An acceptor in a spherical valence band in an exchange field

The Luttinger parameters are γ₁ = 1 and γ₂ = γ₃ = 0.2. With spin-3/2 matrices J, in effective atomic units, H = 0.75p² − 0.2(p·J)² − 0.05J_z − 1/r. Enclose E, the lowest level with F_z = L_z + J_z = 3/2 and even parity, in the 3D continuum.

Bounds are rounded outwards (lower ones down, upper ones up). Gaps and percentages come from the printed numbers.

The bands' inverse masses are 0.6 and 1.4. At p = 0 the states J_z = 3/2, 1/2, −1/2, −3/2 have energies −0.075, −0.025, 0.025 and 0.075, so the lowest edge is E₀ = −0.075. The kinetic energy is ½p·Gp for a 12×12 matrix G, whose symmetric choice has eigenvalues 0.2 (×4), 1.2 (×6) and 2 (×2). The momenta commute, so 0.4iε_abc J_c can be added to G_ab for free, which makes them 0.6 (×10) and 3 (×2).

The kinetic energy is at least 0.3p², and the sector's lowest Coulomb level has n = 1, so E ≥ −1/(2·0.6·1²) − 0.075 ≥ −0.9084. From above, the trial function e^(−λr) with nℓ, m, spin = 1s, 0, 3/2 has ⟨H⟩ = 0.5λ² − λ − 0.075, and λ = 1 gives E ≤ −0.575.

To prove E ≥ ε, show that H − ε has no negative eigenvalue. For a share t of the kinetic energy, write H − ε = [t(p² + λ²)/2 − 1/r] + W. The bracket is diagonal in the Sturmians, which are Coulomb functions with the common exponent λ and ⟨1/r⟩ = 1. Its entries are tλn − 1, with n = radial nodes + ℓ + 1, so only the first few are negative. W is a sum of squares ‖Xψ‖². Projecting each Xψ on a few Sturmians can only lower it, and leaves a finite matrix (Bazley–Fox).

Take t = 0.59, λ = 1.45 and ε = −0.6953, so that W = ½p·(G − 0.59)p + diag(0.0000625, 0.0500625, 0.1000625, 0.1500625). Drop the last term, which is positive. Let c₁ to c₁₀ be ψ's coefficients on (nℓ, m, spin) = (1s, 0, 3/2), (2s, 0, 3/2), (3s, 0, 3/2), (3d, 2, −1/2), (3d, 1, 1/2), (3d, 0, 3/2), (4s, 0, 3/2), (4d, 2, −1/2), (4d, 1, 1/2), (4d, 0, 3/2). The bracket is nonnegative on all others, and on these it gives
  −0.1445c₁² + 0.711c₂² + 1.5665c₃² + 1.5665c₄² + 1.5665c₅² + 1.5665c₆² + 2.422c₇² + 2.422c₈² + 2.422c₉² + 2.422c₁₀².
Projected on n ≤ 3, the term in p·(G − t)p adds
  0.2675(c₁ + (√2/3)c₂ − (√3/3)c₃ + (80√3/123)c₄ − (80√3/123)c₅ + (40√6/123)c₆ − (1/3)c₇ + (40√2/123)c₈ − (40√2/123)c₉ + (40/123)c₁₀)²
  + 0.2973(c₂ − (√2/2)c₇ + (40/41)c₈ − (40/41)c₉ + (20√2/41)c₁₀)²
  + 0.01719(c₄ − (40/81)c₅ + (20√2/81)c₆ + (√6/6)c₈ − (20√6/243)c₉ + (20√3/243)c₁₀)²
  + 0.01300(c₅ − (20√2/121)c₆ + (√6/6)c₉ − 0.09543c₁₀)²
  + 0.01014(c₆ + (√6/6)c₁₀)²
  + 0.01432(c₈ − (40/81)c₉ + (20√2/81)c₁₀)²
  + 0.01083(c₉ − (20√2/121)c₁₀)²
  + 0.008448(c₁₀)².
The sum has the diagonal 0.123, 1.07, 1.66, 1.92, 1.92, 1.75, 2.60, 2.78, 2.78, 2.60. Eliminating c₁₀ down to c₁ gives the pivots 2.60, 2.76, 2.72, 2.55, 1.74, 1.87, 1.83, 1.62, 0.951, 0.015. With no negative pivots, E ≥ −0.6953.

Now every square is projected on n ≤ N + 1 and ℓ ≤ max ℓ + 1. The upper bound is Rayleigh–Ritz's on n ≤ N, with its own λ, and both are checked in interval arithmetic.
N | max ℓ | functions | λ | t | lower | upper | gap/binding | seconds, given λ
1 | 0 | 1 | 1.4 | 0.598 | −0.694 | −0.575 | 0.20 | 0.04
2 | 1 | 2 | 1.4 | 0.59 | −0.675 | −0.575 | 0.17 | 0.05
3 | 2 | 6 | 1.4 | 0.59 | −0.6644 | −0.6515 | 0.022 | 0.05
5 | 4 | 18 | 1.4 | 0.59 | −0.6594 | −0.65579 | 0.0062 | 0.05
7 | 5 | 34 | 1.4 | 0.59 | −0.6579 | −0.65630 | 0.0028 | 0.05
10 | 6 | 74 | 1.4 | 0.59 | −0.65712 | −0.656512 | 0.0010 | 0.08
14 | 7 | 122 | 1.4 | 0.59 | −0.65681 | −0.656559 | 4.3e-4 | 0.1
20 | 8 | 242 | 1.4 | 0.59 | −0.656661 | −0.656570 | 1.6e-4 | 0.2
28 | 10 | 442 | 1.4 | 0.59 | −0.656608 | −0.656571 | 6.4e-5 | 0.4
36 | 12 | 698 | 1.4 | 0.59 | −0.656590 | −0.656572 | 3.1e-5 | 1
The binding energy obeys 0.581572 ≤ E₀ − E ≤ 0.581590, and relative gaps use its lower end. The earlier lower bounds fall short of the best upper one by 43% (heaviest mass) and 6.7% (the worked projection).

Keeping only the lowest angular momenta, at N = 20 and the same λ, with t searched afresh:
max ℓ | its weight in ψ at N = 36 (uncertified) | lower | upper
0 | 0.93743 | −0.6608 | −0.574
2 | 0.06256 | −0.656661 | −0.656565
4 | 2.9e-6 | −0.656661 | −0.656570
6 | 1.6e-12 | −0.656661 | −0.656570

The best Ritz function's moments (uncertified), with the first trial's in brackets, are ⟨1/r⟩ ≈ 1.17 (1.00), ⟨r⟩ ≈ 1.31 (1.50), ⟨p²⟩ ≈ 1.56 (1.00), ⟨J_z⟩ ≈ 1.43 (1.50) and ⟨J_z²⟩ ≈ 2.15 (2.25).

Varying the coefficient of −J_z:
coefficient of −J_z | E₀ | binding at least | at most
0 | 0 | 0.58540 | 0.58544
0.025 | −0.0375 | 0.58341 | 0.58345
0.05 | −0.075 | 0.58157 | 0.58159
0.1 | −0.15 | 0.57828 | 0.57832
0.2 | −0.3 | 0.57286 | 0.57291

The sector's lowest level of H + gJ_z is concave in g, and its slope is the mean ⟨J_z⟩. So the chords between lower bounds at ±g and E ≤ −0.656572 enclose that mean.
g | lower at g | lower at −g | mean ≥ | ≤
0.01 | −0.642308 | −0.670893 | 1.4264 | 1.4321
0.002 | −0.653732 | −0.659449 | 1.420 | 1.439
0.0002 | −0.656304 | −0.656875 | 1.34 | 1.52